13 neutrons in the 0j15/2 shell with a Gaussian force: bounds on the lowest I = 9/2 level

13 neutrons occupy one j = 15/2 orbit, a finite basis of 16 states. In MeV,
H = −2 n₀ − 1.45 n₂ − 0.9 n₄ − 0.62 n₆ − 0.49 n₈ − 0.44 n₁₀ − 0.44 n₁₂ − 0.5 n₁₄,
where n_J counts the pairs of angular momentum J = 0, 2, …, 14. The pair energies come, scaled and rounded, from an attraction ∝ exp(−r²/μ²) that is the same in all partial waves, with μ = 1 in units of the oscillator length. Bound E, the lowest of the two levels with total spin I = 9/2.

Bounds are rounded outwards (lower ones down, upper ones up), and the certificate's collected terms down. Gaps and percentages come from the printed numbers.

⟨H⟩ depends only on the mean n_J ≥ 0, so minimizing it under any conditions that every state obeys bounds E from below. There are 13·12/2 = 78 pairs, so E ≥ 78·(−2) = −156. Written as a sum over pairs, I² fixes X = 6 n₂ + 20 n₄ + 42 n₆ + 72 n₈ + 110 n₁₀ + 156 n₁₂ + 210 n₁₄ at I(I + 1) + 13·11·j(j + 1) = 99/4 + 36465/4 = 9141. These sum rules give −90.71, at n₀ ≈ 34.47 and n₁₄ ≈ 43.53.

The square of the rank-k multipole operator (k = 2, …, 15) can't be negative. Recoupled into pairs, it is G_k = 13 + 2 Σ R_k(J) n_J ≥ 0, with R_k(J) = −16{15/2 15/2 J; 15/2 15/2 k} (a 6j symbol). The three holes form pairs too. In a channel of w = 2J + 1 states, reordering the operators counts h_J = n_J + w(1 − 2·13/16) ≥ 0 of them, so n₀ ≥ 5/8, n₂ ≥ 25/8, n₄ ≥ 45/8, n₆ ≥ 65/8, n₈ ≥ 85/8, n₁₀ ≥ 105/8, n₁₂ ≥ 125/8 and n₁₄ ≥ 145/8. With v particles unpaired (the seniority), the quasi-spin Casimir gives n₀ = (13 − v)(5 − v)/32. Only v = 3 occurs here, so n₀ = 5/8.

Of these 23 inequalities the minimum violates 14. Each step imposes the violated one that raises the bound most. Only the closest runners-up are named, and bounds come from the unrounded minima.
1. G₁₅ ≈ 13 − 2 n₀ − 1.3725 n₂ − 0.5635 n₄ − 0.1342 n₆ − 0.0175 n₈ − 0.0011 n₁₀ − 3×10⁻⁵ n₁₂ − 2×10⁻⁷ n₁₄ is −55.9 there. Imposing G₁₅ ≥ 0 gives E ≥ −49.49, at n₀ ≈ 3.94, n₆ ≈ 38.16 and n₁₄ ≈ 35.90. In its place, G₃ (which was −80) would give −57.55, G₅ (which was −94) would give −68.79 and G₇ (which was −71) would give −72.98.
2. G₄ = 13 + (529074 n₀ + 297882 n₂ − 57214 n₄ − 233478 n₆ − 82278 n₈ + 179010 n₁₀ + 85722 n₁₂ − 248430 n₁₄)/264537 is −46.5 there. Imposing G₄ ≥ 0 gives E ≥ −47.49, at n₀ ≈ 5.11, n₆ ≈ 20.46, n₁₀ ≈ 27.27 and n₁₄ ≈ 25.15. In its place, n₁₂ ≥ 125/8 would give −48.45, n₁₀ ≥ 105/8 would give −48.53 and G₇ (which was −31) would give −48.74.
3. Imposing n₀ ≤ 5/8 gives E ≥ −46.93, at n₀ = 5/8, n₂ ≈ 6.77, n₆ ≈ 18.10, n₁₀ ≈ 26.87 and n₁₄ ≈ 25.64. In its place, G₁₃ (which was −15) would give −47.12.
4. G₁₀ = 13 + (1560090 n₀ − 747270 n₂ + 527850 n₄ − 449190 n₆ + 474810 n₈ − 515014 n₁₀ − 244902 n₁₂ − 12054 n₁₄)/780045 is −20.8 there. Imposing G₁₀ ≥ 0 gives E ≥ −46.78, at n₀ = 5/8, n₂ ≈ 1.77, n₄ ≈ 14.73, n₆ ≈ 7.40, n₁₀ ≈ 27.04 and n₁₄ ≈ 26.43. In its place, n₁₂ ≥ 125/8 would give −46.79.
5. Imposing n₁₂ ≥ 125/8 gives E ≥ −46.65, at n₀ = 5/8, n₂ ≈ 2.01, n₄ ≈ 13.35, n₆ ≈ 10.81, n₁₀ ≈ 15.02, n₁₂ = 125/8 and n₁₄ ≈ 20.57. In its place, G₆ (which was −29) would give −46.71.
6. G₃ = 13 − (881790 n₀ + 642694 n₂ + 194470 n₄ − 236642 n₆ − 400722 n₈ − 164970 n₁₀ + 294294 n₁₂ + 248430 n₁₄)/440895 is −7.67 there. Imposing G₃ ≥ 0 gives E ≥ −46.60, at n₀ = 5/8, n₂ ≈ 6.03, n₄ ≈ 3.23, n₆ ≈ 10.74, n₈ ≈ 11.85, n₁₀ ≈ 9.81, n₁₂ = 125/8 and n₁₄ ≈ 20.09. In its place, n₈ ≥ 85/8 would give −46.61.
7. Imposing n₁₀ ≥ 105/8 gives E ≥ −46.34, at n₀ = 5/8, n₂ ≈ 5.89, n₄ ≈ 4.20, n₆ ≈ 8.05, n₈ ≈ 11.59, n₁₀ = 105/8, n₁₂ = 125/8 and n₁₄ ≈ 18.89. In its place, n₄ ≥ 45/8 would give −46.54.
8. G₅ = 13 − (25194 n₀ + 9386 n₂ − 8758 n₄ − 7462 n₆ + 6738 n₈ + 4914 n₁₀ − 9438 n₁₂ + 11154 n₁₄)/12597 is −1.29 there. Imposing G₅ ≥ 0 gives E ≥ −46.20, at n₀ = 5/8, n₂ ≈ 5.46, n₄ ≈ 4.70, n₆ ≈ 8.60, n₈ ≈ 10.87, n₁₀ = 105/8, n₁₂ = 125/8 and n₁₄ ≈ 19.00. In its place, n₄ ≥ 45/8 would give −46.27.
9. Imposing n₄ ≥ 45/8 gives E ≥ −46.13, at n₀ = 5/8, n₂ ≈ 5.13, n₄ = 45/8, n₆ ≈ 7.52, n₈ ≈ 11.41, n₁₀ = 105/8, n₁₂ = 125/8 and n₁₄ ≈ 18.95.
10. Imposing n₆ ≥ 65/8 gives E ≥ −46.07, at n₀ = 5/8, n₂ ≈ 4.990, n₄ = 45/8, n₆ = 65/8, n₈ ≈ 10.868, n₁₀ = 105/8, n₁₂ = 125/8 and n₁₄ ≈ 19.017.
Now all 23 hold, and G₁₅, G₄, G₁₀ and G₅ are no longer tight. For a certificate, subtract the conditions with rounded multipliers, collect terms, and give all 78 pairs the lowest coefficient:
H ≥ H − 0.3599 (5/8 − n₀) − 0.2698 h₁₂ − 0.3142 G₃ − 0.09337 h₁₀ − 0.1847 h₄ − 0.08531 h₆ − 0.00328 (X − 9141)
≥ 32.8461 − 1.0117 n₀ − 1.0117 n₂ − 1.0118 n₄ − 1.0118 n₆ − 1.0118 n₈ − 1.0118 n₁₀ − 1.0118 n₁₂ − 1.0118 n₁₄
≥ 32.8461 − 78·1.0118 ≥ −46.08. The unrounded certificate, which isn't printed, proves the stronger −46.07.
Leaving out one group at a time, the linear program falls to −46.50 without the hole pairs, to −46.46 without seniority and to −46.23 without the odd-rank G_k, and can spare the even-rank G_k.

Trial states in this sector bound E from above. The best I = 9/2 vector in 25 determinants (20 ms), with n_J ≈ 0.63, 3.13, 6.87, 8.72, 10.80, 13.13, 16.60, 18.13, gives E ≤ −44.80. (A state of greatest G₂ does as well, to two decimals.) The best vector's excess of 1.28 MeV over −46.08 comes from the certificate's terms (multiplier times value in the unrounded state), led by 0.3142·2.28 for G₃ (56%), 0.2698·0.978 for h₁₂ (21%), 0.1847·1.25 for h₄ (18%) and 0.08531·0.591 for h₆ (4%). The other 1% is rounding and smaller terms.

For O of the form a†a†a† (T1) or a†a†a (T2), the three-body terms of O†O + OO† ≥ 0 cancel, which leaves 40 matrix conditions on the n_J, of size ≤ 8. Step 10 violates twelve, above all T2 at rank 9/2. That one implies −86 n₀ − 91 n₂ + 90 n₄ + 89 n₆ − 32 n₈ − 17 n₁₀ + 56 n₁₂ − 56 n₁₄ ≥ 0, where step 10 has −39, and this cut alone gives −46.05. With all 40, a minimum (uncertified) has n_J ≈ 0.63, 4.61, 5.89, 8.40, 10.72, 13.13, 15.63, 19.00.
conditions | E ≥ | gap | time
sum rules | −90.71 | 2943% | <1 ms
linear program | −46.07 | 81% | 2 ms
+ T1 | −46.07 | 81% | 20 ms
+ T2 | −45.86 | 68% | 60 ms
Gaps to the upper bound are shares of the 1.56 MeV spread of the pair energies. So −45.86 ≤ E ≤ −44.80 MeV, with the lower bound from the T2 row, whose own certificate isn't printed.

Nearby spins have these numbers of levels, two lower bounds and upper bound.
I | levels | linear program | + T1, T2 | E ≤
3/2 | 1 | −46.14 | −45.90 | −44.36
5/2 | 1 | −46.13 | −45.90 | −44.45
7/2 | 1 | −46.10 | −45.88 | −44.61
9/2 | 2 | −46.07 | −45.86 | −44.80
11/2 | 2 | −46.04 | −45.83 | −45.16
13/2 | 2 | −46.00 | −45.79 | −45.63
15/2 | 3 | −46.23 | −46.11 | −45.74
17/2 | 2 | −45.89 | −45.70 | −45.19
The ground state lies at or below −45.74. Run on all 18 possible spins, listed or not, the linear program leaves I ≤ 21/2 for it, the least bound among the rest being −45.68 at I = 23/2. Adding T1 and T2 leaves I ≤ 15/2, the least bound among the rest being −45.70 at I = 17/2.